The muonic molecule ddμ with rounded masses: bounding the mean distance between particles 1 and 2 from both sides by a moment bootstrap

Particles 1, 2 and 3 move with masses 18, 18 and 1 and charges 1, 1 and −1, and their centre of mass is at rest. The distances of 1 and 2 from 3 are a and b, and from each other u. Throughout, ∇² stands for Σ∇ᵢ²/mᵢ and ∇f·∇g for Σ∇ᵢf·∇ᵢg/mᵢ, summed over the moving particles. E is the ground-state energy. In units with ħ = 1, in which the Coulomb energy of unit charges at unit distance is 1,
  H = −∇²/2 + V, with V = −1/a − 1/b + 1/u.
Take it as known from a trial state that E ≤ −0.5317. The trial state's other means are not bounds, however. The task is to bound the mean distance between particles 1 and 2 in the exact state, without a basis set.

The configurations are |a − b| ≤ u ≤ a + b. The cosines of the triangle's angles at 1, 2 and 3 are c₁ = (a² + u² − b²)/(2au), c₂ = (b² + u² − a²)/(2bu) and c = (a² + b² − u²)/(2ab). The lowest state is unique and has no nodes, so it is a function of a, b and u that is symmetric in a and b. With Δ = ∇²,
  |∇a|² = 19/18, |∇b|² = 19/18, |∇u|² = 1/9, ∇a·∇b = c, ∇a·∇u = c₁/18, ∇b·∇u = c₂/18, Δa = 19/(9a), Δb = 19/(9b), Δu = 2/(9u).
The quantity to bound is the mean of O = u. In the trial state, which comes from a large variational calculation, this mean is about 2.8 (computed).

Let ψ be the lowest state, ⟨X⟩ the mean of X with weight |ψ|², and g = ∇ ln ψ. For any function f, ⟨f(H − E)⟩ = 0, which after integrating by parts reads
  ⟨f|g|²/2 + f(V − E) − Δf/4⟩ = 0.
For any vector field Y, integrating by parts gives
  ⟨Y·g + div Y/2⟩ = 0,
where div(h∇v) = ∇h·∇v + hΔv. Here Y and ∇f must stay bounded near the charges, have no jumps, and grow at most like a power, so that no boundary term is left. The bootstrap keeps a few of these identities, forgets that they come from a wave function, and allows any probability distribution of the configuration and of g that satisfies them. The bound is the most extreme mean of any allowed distribution. An identity that this distribution already satisfies can't improve it alone. One that it violates may not either, if other distributions tie with it. To prove a bound, add the identities with multipliers, so that f and Y become sums, and κ multiplies the virial theorem, ⟨|g|²/2 − V′/2⟩ = 0, where V′ is the derivative of V with respect to a dilation, which multiplies each term by its degree in length. Completing the square in g gives
  ⟨f(V − E) − κV′/2 − Δf/4 + div Y/2 − |Y|²/(2(f + κ))⟩ ≤ 0, provided that f ≥ 0 and f + κ ≥ 0.
As f ≥ 0, this stays true with E raised to −0.5317. Call the function in these brackets U. Then if O + U ≥ C everywhere, ⟨O⟩ ≥ C, and if O − U ≤ C everywhere, ⟨O⟩ ≤ C. “Proved” means that this was verified rigorously for all configurations by Bernstein subdivision. Proved bounds are rounded outwards. Limits are for ε → 0⁺, and a vanishing probability can still add to a mean that is large there. The distributions are rounded, so they meet even the kept identities only to within about 3% of their terms.

Each round scans a list of 25 simple identities for single additions, taking each f with its matching Y. It also looks for groups, by adding all the identities up to some degree and, if they gain, dropping the least useful in turn. It sets aside additions that gain too little, are numerically doubtful, or would bring more than 8 new identities or 18 in all. Of the rest it keeps the one with the largest estimate of ln(old gap/new gap)/(n + 1), even if another has a better bound. Here n is the number of identities added, and the gap is to the trial state's mean of O. Any other additions shown are picked afterwards, and only if their bounds are worse and don't nearly tie. The tests on the distributions also come afterwards, and play no part in the choice.

First the lower bound. Start with (1) and (2):
  (1) f = 1: ⟨|g|²⟩/2 − ⟨1/a⟩ − ⟨1/b⟩ + ⟨1/u⟩ − E = 0.
  (2) Y = ∇a + ∇b: ⟨∇a·g⟩ + ⟨∇b·g⟩ + 19⟨1/a⟩/18 + 19⟨1/b⟩/18 = 0.
With f = 0.52 and Y = 0.5∇a + 0.5∇b, ⟨O⟩ ≥ 0.7 is proved.
The allowed distribution with the smallest ⟨O⟩ is about this one (computed), which no wave function has:
  probability 1 at a = 1/ε + 0.485, b = 1/ε + 0.275, u = 0.76 (both far away, in the same direction from 3), with g = −0.962∇a − 0.962∇b
  probability 3.7ε at a = 2 + ε, b = ε, u = 2 (particle 2 at 3, in line on the same side of 3), with g = −0.962∇a − 0.962∇b

Round 1. Some of the candidate identities, tested on this distribution with E = −0.5317:
  (3) f = a + b: ⟨(a + b)|g|²⟩/2 − 19⟨1/a⟩/36 − 19⟨1/b⟩/36 − 2 − ⟨a/b⟩ + ⟨a/u⟩ − ⟨b/a⟩ + ⟨b/u⟩ − E⟨a + b⟩ = 0.
    Here the left side tends to +∞.
  (4) Y = a∇b + b∇a: ⟨b∇a·g⟩ + ⟨a∇b·g⟩ + 19⟨a/b⟩/18 + 19⟨b/a⟩/18 + ⟨c⟩ = 0.
    Here the left side tends to −∞.
  (5) Y = a∇a + b∇b: ⟨a∇a·g⟩ + ⟨b∇b·g⟩ + 19/6 = 0.
    Here the left side tends to −∞.
  (6) The virial theorem, from ⟨[H, G]⟩ = 0 for the generator G of dilations: ⟨|g|²⟩/2 − ⟨1/a⟩/2 − ⟨1/b⟩/2 + ⟨1/u⟩/2 = 0.
    Here the left side is 1.90 + 0 − 1.85 + 0.66 ≈ 0.71.
  (7) Y = ∇u: ⟨∇u·g⟩ + ⟨1/u⟩/9 = 0.
    Here the left side is 0 + 0.146 ≈ 0.146.
Adding identities to those kept so far would give (computed):
  (3), (4) and (5): ⟨O⟩ ≥ 0.99
  (6): ⟨O⟩ ≥ 1.09
  (7): ⟨O⟩ ≥ 0.81
Keep (6). With f = 0.05, Y = ∇a + ∇b and κ = 2, ⟨O⟩ ≥ 1.07 is proved.
The allowed distribution with the smallest ⟨O⟩ is about this one (computed), which no wave function has:
  probability 0.87 at a = 1/ε + 0.75, b = 1/ε + 0.35, u = 1.1 (both far away, in the same direction from 3), with g = −0.488∇a − 0.488∇b
  probability 0.13 at a = 1/ε + 1, b = 1/ε, u = 1 (both far away, in line on the same side of 3), with g = −0.488∇a − 0.488∇b
  probability 2ε at a = 2 + ε, b = ε, u = 2 (particle 2 at 3, in line on the same side of 3), with g = −0.488∇a − 0.488∇b

Round 2. Some of the candidate identities, tested on this distribution with E = −0.5317:
  (3) as above.
    Here the left side tends to +∞.
  (4) as above.
    Here the left side tends to −∞.
  (5) as above.
    Here the left side tends to −∞.
  (7) as above.
    Here the left side is 0 + 0.102 ≈ 0.102.
  (8) f = u: ⟨u|g|²⟩/2 − ⟨1/u⟩/18 + 1 − ⟨u/a⟩ − ⟨u/b⟩ − E⟨u⟩ = 0.
    Here the left side is 0.53 − 0.05 + 1.00 + 0 − 4.00 + 0.58 ≈ −1.94.
  (9) Y = u∇a + u∇b: ⟨u∇a·g⟩ + ⟨u∇b·g⟩ + ⟨c₁ + c₂⟩/36 + 19⟨u/a⟩/18 + 19⟨u/b⟩/18 = 0.
    Here the left side is −1.09 − 1.09 + 0 + 0 + 4.22 ≈ 2.04.
  (10) Y = u∇u: ⟨u∇u·g⟩ + 1/6 = 0.
    Here the left side is 0 + 0.167 ≈ 0.167.
Adding identities to those kept so far would give (computed):
  (3), (4) and (5): ⟨O⟩ ≥ 1.40
  (3), (4), (5), (7), (8), (9) and (10): ⟨O⟩ ≥ 1.82
  (7): ⟨O⟩ ≥ 1.18
  (8) and (9): no gain (meaning under about 1% of what is left to gain)
Keep (3), (4), (5), (7), (8), (9) and (10). Leaving one of them out would give, for example (computed):
  (3), (5), (7), (8), (9) and (10) alone: ⟨O⟩ ≥ 1.26
  (3), (4), (7), (8), (9) and (10) alone: ⟨O⟩ ≥ 1.55
With f = 0.5 + 0.1a + 0.1b + 2.2u, Y = (2.2 − 0.9a + b + 1.2u)∇a + (2.2 + a − 0.9b + 1.2u)∇b + (6u − 7)∇u and κ = 3, ⟨O⟩ ≥ 1.77 is proved.

Round 3. Some of the candidate identities:
  (11) f = ab: ⟨ab|g|²⟩/2 − 19⟨a/b⟩/36 − 19⟨b/a⟩/36 − ⟨a⟩ + ⟨ab/u⟩ − ⟨b⟩ − ⟨c⟩/2 − E⟨ab⟩ = 0.
  (12) Y = ab∇a + ab∇b: ⟨ab∇a·g⟩ + ⟨ab∇b·g⟩ + ⟨a(19 + 6c)⟩/12 + ⟨b(19 + 6c)⟩/12 = 0.
  (13) f = au + bu: ⟨(au + bu)|g|²⟩/2 − ⟨c₁ + c₂⟩/36 − ⟨a/u⟩/18 − 19⟨u/a⟩/36 − ⟨b/u⟩/18 − 19⟨u/b⟩/36 + ⟨a⟩ − ⟨au/b⟩ − ⟨bu/a⟩ + ⟨b⟩ − 2⟨u⟩ − E⟨au + bu⟩ = 0.
  (14) Y = au∇b + bu∇a: ⟨bu∇a·g⟩ + ⟨au∇b·g⟩ + 19⟨au/b⟩/18 + 19⟨bu/a⟩/18 + ⟨ac₂⟩/36 + ⟨bc₁⟩/36 + ⟨uc⟩ = 0.
  (15) Y = au∇a + bu∇b: ⟨au∇a·g⟩ + ⟨bu∇b·g⟩ + 19⟨u⟩/6 + ⟨ac₁⟩/36 + ⟨bc₂⟩/36 = 0.
  (16) f = a² + b²: ⟨(a² + b²)|g|²⟩/2 − 19/6 − ⟨a²/b⟩ + ⟨a²/u⟩ − ⟨a⟩ − ⟨b²/a⟩ + ⟨b²/u⟩ − ⟨b⟩ − E⟨a² + b²⟩ = 0.
  (17) Y = a²∇b + b²∇a: ⟨b²∇a·g⟩ + ⟨a²∇b·g⟩ + 19⟨a²/b⟩/18 + 19⟨b²/a⟩/18 + ⟨ac⟩ + ⟨bc⟩ = 0.
  (18) Y = a²∇a + b²∇b: ⟨a²∇a·g⟩ + ⟨b²∇b·g⟩ + 19⟨a⟩/9 + 19⟨b⟩/9 = 0.
  (19) Y = a∇u + b∇u: ⟨(a + b)∇u·g⟩ + ⟨c₁ + c₂⟩/36 + ⟨a/u⟩/9 + ⟨b/u⟩/9 = 0.
Adding identities to those kept so far would give (computed):
  (11) and (12): ⟨O⟩ ≥ 1.95
  (13), (14) and (15): ⟨O⟩ ≥ 2.10
  (16), (17) and (18): ⟨O⟩ ≥ 2.23
  (19): ⟨O⟩ ≥ 1.83
Keep (16), (17) and (18). With f = 0.45 + 0.6a + 0.6b + 1.24u + 0.5a² + 0.5b², Y = (4.26 + 0.4a + 1.5b + 0.1u + 0.5b²)∇a + (4.26 + 1.5a + 0.4b + 0.1u + 0.5a²)∇b + (11u − 18.5)∇u and κ = 7, ⟨O⟩ ≥ 2.21 is proved.
One more round was tried, but did not end in a better proved bound.

Now the upper bound. Start with (1) and (2).
No bound is found with these alone, so the search first adds (16), (17) and (18).
With f = 6 + 1.1822a² + 1.1822b² and Y = (7 + 0.07a² + 1.12b²)∇a + (7 + 1.12a² + 0.07b²)∇b, ⟨O⟩ ≤ 6.1 is proved.
The allowed distribution with the largest ⟨O⟩ is about this one (computed), which no wave function has:
  probability 0.57 at a = 7.37, b = 1.28, u = 8.3 (133° apart as seen from 3), with g = −0.18∇a − 0.942∇b
  probability 0.43 at a = 3.69, b = 0.59, u = 3.1 (in line on the same side of 3), with g = −0.371∇a − 0.99∇b
  probability 20ε³ at a = 1/ε + ε, b = ε, u = 1/ε (particle 2 at 3, particle 1 far away, in line on the same side of 3), with g = −0.059∇a − 0.947∇b
  probability 19ε⁴ at a = 1/ε² + 1/ε, b = 1/ε, u = 1/ε² (both far away, in line on the same side of 3), with g = −0.059∇a − 0.947∇b

Round 1. Some of the candidate identities, tested on this distribution with E = −0.5317:
  (6) as above.
    Here the left side is 0.622 − 0.097 − 0.587 + 0.104 ≈ 0.042.
  (5) as above.
    Here the left side is −0.28 − 0.99 + 3.17 ≈ 1.90.
  (8) as above.
    Here the left side is 3.02 − 0.01 + 1.00 − 1.00 − 5.96 + 3.22 ≈ 0.27.
  (9) as above.
    Here the left side is 0.31 − 6.01 + 0.03 + 1.06 + 6.29 ≈ 1.68.
  (4) as above.
    Here the left side is −0.02 − 5.91 + 6.30 + 0.18 + 0.04 ≈ 0.59.
  (7) as above.
    Here the left side is −0.0136 + 0.0230 ≈ 0.0094.
Adding identities to those kept so far would give (computed):
  (6): ⟨O⟩ ≤ 6.0
  (5): ⟨O⟩ ≤ 5.3
  (8) and (9): ⟨O⟩ ≤ 5.8
  (4): ⟨O⟩ ≤ 5.9
  (7): no gain
Keep (5). With f = 0.6 + 1.47a² + 1.47b² and Y = (0.6 + 2a − 0.02a² + 1.4b²)∇a + (0.6 + 2b + 1.4a² − 0.02b²)∇b, ⟨O⟩ ≤ 5.4 is proved.
The allowed distribution with the largest ⟨O⟩ is about this one (computed), which no wave function has:
  probability 0.85 at a = 4.64, b = 1.49, u = 5.16 (102° apart as seen from 3), with g = −0.354∇a − 0.948∇b
  probability 0.15 at a = 6.94, b = 0.62, u = 6.32 (in line on the same side of 3), with g = −0.2∇a − 0.962∇b
  probability 0.19ε² at a = ε + ε², b = ε², u = ε (both at 3, in line on the same side of 3), with g = −∇a − ∇b

Round 2. Some of the candidate identities, tested on this distribution with E = −0.5317:
  (19) as above.
    Here the left side is −0.181 + 0.034 + 0.103 + 0.029 ≈ −0.015.
  (8) as above.
    Here the left side is 2.73 − 0.01 + 1.00 − 1.08 − 4.47 + 2.84 ≈ 1.01.
  (7) as above.
    Here the left side is −0.0310 + 0.0209 ≈ −0.0101.
  (4) as above.
    Here the left side is −0.33 − 4.92 + 4.57 + 0.30 − 0.03 ≈ −0.41.
  (6) as above.
    Here the left side is 0.505 − 0.102 − 0.501 + 0.094 ≈ −0.004.
Adding identities to those kept so far would give (computed):
  (19): no gain
  (7): no gain
  (4) and (8): ⟨O⟩ ≤ 4.72
  (6): ⟨O⟩ ≤ 5.31
Keep (4) and (8). Leaving one of them out would give, for example (computed):
  (8) alone: ⟨O⟩ ≤ 5.02
  (4) alone: no gain
With f = 3.9 + 2u + 1.65a² + 1.65b² and Y = (4.8 + 1.2a + 1.5b + 0.05a² + 1.6b²)∇a + (4.8 + 1.5a + 1.2b + 1.6a² + 0.05b²)∇b, ⟨O⟩ ≤ 4.78 is proved.
The allowed distribution with the largest ⟨O⟩ is about this one (computed), which no wave function has:
  probability 0.684 at a = 4.98, b = 1.33, u = 4.59 (65° apart as seen from 3), with g = −0.296∇a − 0.942∇b
  probability 0.29 at a = 4.05, b = 0.85, u = 4.9 (in line on opposite sides of 3), with g = −0.308∇a − 0.91∇b
  probability 0.026 at a = 8, b = 1.6, u = 6.4 (in line on the same side of 3), with g = −0.19∇a − 0.958∇b
  probability 0.17ε at a = 4.4 + ε, b = ε, u = 4.4 (particle 2 at 3, in line on the same side of 3), with g = −0.25∇a − 0.949∇b

Round 3. Some of the candidate identities, tested on this distribution with E = −0.5317:
  (6) as above.
    Here the left side is 0.509 − 0.106 − 0.521 + 0.106 ≈ −0.012.
  (9) as above.
    Here the left side is −1.57 − 4.63 + 0.03 + 1.06 + 5.16 ≈ 0.05.
  (7) as above.
    Here the left side is −0.0236 + 0.0236 ≈ 0.0000.
  (3) as above.
    Here the left side is 3.19 − 0.11 − 0.55 − 2.00 − 4.82 + 1.01 − 0.25 + 0.26 + 3.18 ≈ −0.09.
  (10) as above.
    Here the left side is −0.112 + 0.167 ≈ 0.055.
Adding identities to those kept so far would give (computed):
  (6): no gain
  (9): no gain
  (3), (7), (9) and (10): ⟨O⟩ ≤ 4.22
Keep (3), (7), (9) and (10). Leaving one of them out would give, for example (computed):
  (3), (7) and (9) alone: ⟨O⟩ ≤ 4.61
  (7), (9) and (10) alone: ⟨O⟩ ≤ 4.36
With f = 6.1 − 1.6a − 1.6b + 5u + 1.82a² + 1.82b² and Y = (5 − 0.2a + 1.7b + 1.5u + 0.1a² + 1.73b²)∇a + (5 + 1.7a − 0.2b + 1.5u + 1.73a² + 0.1b²)∇b + (9u − 32)∇u, ⟨O⟩ ≤ 4.27 is proved.

Round 4. Some of the candidate identities:
  (20) f = u²: ⟨u²|g|²⟩/2 − 1/6 − ⟨u²/a⟩ − ⟨u²/b⟩ + ⟨u⟩ − E⟨u²⟩ = 0.
Adding identities to those kept so far would give (computed):
  (6): ⟨O⟩ ≤ 4.19
  (14): no gain
  (11), (12), (14), (15) and (20): ⟨O⟩ ≤ 3.32
  (11) and (12): ⟨O⟩ ≤ 3.85
  (19): no gain
Keep (11), (12), (14), (15) and (20). Leaving one of them out would give, for example (computed):
  (12), (14), (15) and (20) alone: ⟨O⟩ ≤ 4.02
  (11), (14), (15) and (20) alone: ⟨O⟩ ≤ 3.74
With f = 12.3 − 0.5a − 0.5b + 10.5u + 1.8522a² − 3.1ab + 1.8522b² + 0.5u² and Y = (11.74 − 2.49a + 3.5b + 4.3u + 0.82a² − 2ab − 0.7au + 1.24b² + bu)∇a + (11.74 + 3.5a − 2.49b + 4.3u + 1.24a² − 2ab + au + 0.82b² − 0.7bu)∇b + (21u − 55.8)∇u, ⟨O⟩ ≤ 3.35 is proved.

Together, 2.21 ≤ ⟨O⟩ ≤ 3.35.